Exactly solvable pieces for the spin-2 Heisenberg model on the square lattice

Spins 2 sit on the infinite square lattice. Its 2D cell has one site (A), and A(1,0) is A shifted by (1,0) cells. Each cell's two bonds are equivalent, with J = 1: A–A(1,0), A–A(0,1).
H = Σ J Sᵢ·Sⱼ counts each bond once, with ħ = 1. Bound the ground-state energy per site, e.

Decimal bounds are rounded outwards (lower ones down, upper ones up). Gaps and percentages come from the printed numbers.

Let c be the mean of ⟨S·S⟩ over the bonds. There are 2 bonds per site, so e = 2c. An operator inequality on a small piece, averaged over its symmetry copies, constrains c in any state. Minimizing e under such constraints gives a lower bound. A piece's sites are numbered as listed, and a sum of spins shares its letter with its quantum number.

Single bonds allow −6 ≤ c ≤ 4, so e ≥ −12, with the optimum c = −6.

Stars.
(a) On the four-arm star {A, A(1,0), A(−1,0), A(0,1), A(0,−1)}, K = S₂+S₃+S₄+S₅ and T = S₁+K give S₁·K = (1/2)T(T+1) − (1/2)K(K+1) − 3, with minimum −18 at (K, T) = (8, 6) (next −16 at (7, 5), then −14 at (6, 4)). Its four bonds give 4c ≥ −18, which the last optimum's −24 violates.
By (a), e = (1/2)(4c) ≥ −9, now at c = −9/2.

Complete multipartite pieces.
(b) On the square {A, A(1,1), A(1,0), A(0,1)} (opposite corners first), K = S₁+S₂, L = S₃+S₄ and T = K+L give K·L = (1/2)T(T+1) − (1/2)L(L+1) − (1/2)K(K+1), with minimum −20 at (K, L, T) = (4, 4, 0) (next −19 at (4, 4, 1)). Its four bonds give 4c ≥ −20, which the last optimum's −18 satisfies.
They gain nothing, as c = −9/2 still satisfies the one inequality kept for these pieces.

Trial states give upper bounds.
Put A up, reversing with each step along the first or second axis. Then 2 of 2 bonds are antiparallel, so c = −4 and e ≤ −8.
On each antiparallel bond, with i up and j down, now apply exp(−2iθ SˣᵢSʸⱼ), and write s = sin θ, u = cos θ. These gates commute, and a partner of spin S shortens a site's mean spin by u^(2S). Summing 2S over a site's partners gives m = 16. With g = uᵐ⁻¹, a gated bond's ⟨S·S⟩ is multiplied by gᵢgⱼ + s(gᵢ + gⱼ):
  c = −4u³⁰ − 8su¹⁵
At s = 0.06, c ≈ −4.2565 and e ≤ −8.5130.

Each row keeps the pieces above it, except in the last column. Gaps run from the exact fractions above to the −8.5130 of the gated state, relative to its magnitude.
pieces added | inequalities kept for these pieces (the strongest for each left side) | e ≥ | gap | e ≥ from these and single bonds
single bonds | 2 | −12.0000 | 41% | −12.0000
stars | 1 | −9.0000 | 5.7% | −9.0000
complete multipartite pieces | 1 | −9.0000 | 5.7% | −10.0000
The last column also rests on:
  for complete multipartite pieces, e = (1/2)(4c) ≥ −10

So −9.0000 ≤ e ≤ −8.5130.